Confining the equilibrium size of ¹A₁ in two electrons on three charges 1/2 (isosceles triangle with apex angle 150°)

Two electrons move in the continuum around fixed point charges: X(1) and X(3) are each a distance R from X(2), at an angle of 150°. In atomic units Ĥ = h₁ + h₂ + 1/r₁₂ + C/R, with h = −∇²/2 − (1/2)/r_X(1) − (1/2)/r_X(2) − (1/2)/r_X(3). Here C/R is the centres' exact repulsion, so C is 2·(1/4)/1 + (1/4)/1.932 ≈ 0.629. The point group is C2v, with X(1) at (0, 0.97, −0.09)R, X(2) at (0, 0, 0.17)R and X(3) at (0, −0.97, −0.09)R. E(R) is the lowest level in ¹A₁ (totally symmetric). Where is its minimum, with the shape held fixed?

Bounds are rounded outwards (lower ones down, upper ones up), C is rounded down in the bound for small R, and each chord's constant term comes from its rounded slope. Gaps and percentages come from the printed numbers, and the gaps are rounded up.

At each size, h is replaced by certified lower bounds on its levels, and 1/r₁₂ by the smaller (Q r₁₂ Q)⁻¹ on a set Q of orbital pairs. That is Bazley's lower bound on E, and it also gives a ρ below the next level. A normalized ψ of K correlated Gaussians gives the upper bound λ, with residual r = (Ĥ − λ)ψ. For a shift c that makes Ĥ + c positive, (Ĥ − E)(Ĥ − ρ)/(Ĥ + c) ≥ 0. This weighted form of Temple's inequality puts E within the gap μ(ρ + c)/(ρ − λ) of λ, for a certified μ ≥ ⟨r|(Ĥ + c)⁻¹|r⟩, rounded up far enough to cover the rounding of λ. An uncertified scan with a small basis locates the well and guides the choice of sizes. At R = 1.69, where ρ = −0.297 and c = 1.598:

K | λ | weighted gap
8 | −0.4385 | 0.00430·1.301/0.1415 ≤ 0.0396
16 | −0.44024 | 0.000729·1.301/0.14324 ≤ 0.00663
32 | −0.440493 | 0.000102·1.301/0.143493 ≤ 0.000925
64 | −0.4405306 | 9.77×10⁻⁶·1.301/0.1435306 ≤ 0.0000886
128 | −0.4405339 | 1.25×10⁻⁶·1.301/0.1435339 ≤ 0.0000114
256 | −0.44053427 | 2.00×10⁻⁷·1.301/0.14353427 ≤ 0.00000182

The well's lowest upper bound is U = −0.44053427, at R = 1.69. Other sizes, each with its own c, can do with fewer Gaussians where they lie well above that:

R | Bazley | ρ | K | λ | weighted gap | best lower bound L | seconds
0.45 | 0.1230 | 0.375 | 8 | 0.1419 | 0.00398·2.697/0.2331 ≤ 0.0461 | 0.1230 | 11
1 | −0.3905 | −0.197 | 16 | −0.37923 | 0.000687·1.704/0.18223 ≤ 0.00643 | −0.38566 | 11
1.45 | −0.4454 | −0.281 | 64 | −0.4363139 | 9.31×10⁻⁶·1.415/0.1553139 ≤ 0.0000849 | −0.4363988 | 12
1.615 | −0.4483 | −0.294 | 128 | −0.44018867 | 1.02×10⁻⁶·1.327/0.14618867 ≤ 0.00000926 | −0.44019793 | 21
1.667 | −0.4485 | −0.296 | 256 | −0.44050415 | 1.47×10⁻⁷·1.317/0.14450415 ≤ 0.00000134 | −0.44050549 | 62
1.682 | −0.4483 | −0.296 | 256 | −0.44053092 | 1.81×10⁻⁷·1.3/0.14453092 ≤ 0.00000163 | −0.44053255 | 68
1.69 | −0.4483 | −0.297 | 256 | −0.44053427 | 2.00×10⁻⁷·1.301/0.14353427 ≤ 0.00000182 | −0.44053609 | 67
1.697 | −0.4484 | −0.298 | 256 | −0.44053116 | 1.57×10⁻⁷·1.302/0.14253116 ≤ 0.00000144 | −0.44053260 | 58
1.712 | −0.4482 | −0.298 | 256 | −0.44050593 | 1.95×10⁻⁷·1.285/0.14250593 ≤ 0.00000176 | −0.44050769 | 73
1.77 | −0.4477 | −0.300 | 128 | −0.44018754 | 1.10×10⁻⁶·1.275/0.14018754 ≤ 0.00001001 | −0.44019755 | 29
1.97 | −0.4435 | −0.305 | 64 | −0.436988 | 1.11×10⁻⁵·1.206/0.131988 ≤ 0.000102 | −0.437090 | 19
2.8 | −0.4138 | −0.302 | 32 | −0.40980 | 0.000143·0.854/0.10780 ≤ 0.00114 | −0.41094 | 12
6 | −0.3283 | −0.279 | 8 | −0.3258 | 0.00376·0.617/0.0468 ≤ 0.0496 | −0.3283 | 24
13 | −0.2798 | −0.263 | 8 | −0.27884 | 0.000380·0.629/0.01584 ≤ 0.01509 | −0.2798 | 9.8

Scaling lengths by R turns R²Ĥ into a kinetic energy plus R times a fixed potential, so R²E is concave and lies above its chords. Between sizes a and b, R²(E − U) is therefore at least its own chord less |U|(R − a)(b − R). Give each size with L > U the reach w = R√((L − U)/|U|), rounded down. By Cauchy–Schwarz, E stays above U between two sizes whose reaches add up to more than the step between them:

R | L − U | w | w + next w, against the step
0.45 | 0.56353427 | 0.508 | 0.86 > 0.55
1 | 0.05487427 | 0.352 | 0.492 > 0.45
1.45 | 0.00413547 | 0.14 | 0.1846 > 0.165
1.615 | 0.00033634 | 0.0446 | 0.058 > 0.052
1.667 | 0.00002878 | 0.0134 | 0.01672 > 0.015
1.682 | 0.00000172 | 0.00332 | —
1.69 | −0.00000182 | no reach | —
1.697 | 0.00000167 | 0.0033 | 0.0165 > 0.015
1.712 | 0.00002658 | 0.0132 | 0.0621 > 0.058
1.77 | 0.00033672 | 0.0489 | 0.2229 > 0.2
1.97 | 0.00344427 | 0.174 | 0.899 > 0.83
2.8 | 0.02959427 | 0.725 | 3.745 > 3.2
6 | 0.11223427 | 3.02 | 10.87 > 7
13 | 0.16073427 | 7.85 | —

For small R, uniting the centres and dropping the electrons' repulsion (1s², charge 3/2) gives E ≥ −2.25 + 0.6294/R, which is at least −0.16 up to R = 0.3. Its reach there is 0.239, and 0.747 > 0.15 joins it to R = 0.45. For large R, the lowest level of h is above −0.2024 at R = 13 and never falls on stretching (Lieb and Simon), so from there on E ≥ −0.4048 > U. Over all R, then, E is lowest between R = 1.682 and 1.697 (±0.44%). The chords there, rounded down to R²E ≥ 1.25437478 − 1.48673959R and 1.26100018 − 1.49065995R, keep E above −0.4405372 and −0.4405367, so that minimum is in [−0.4405372, −0.44053427]. The minimum is between 0.19053427 and 0.1905372 below separated centres with one 1s electron on a charge 1/2 and one 1s electron on another charge 1/2 (−1/8 − 1/8 = −0.25), a depth known to ±0.00077%. Other ways of breaking up, or of changing shape, may lie lower. Bazley's bounds alone first exceed U at R = 1 and 2.8, going outwards.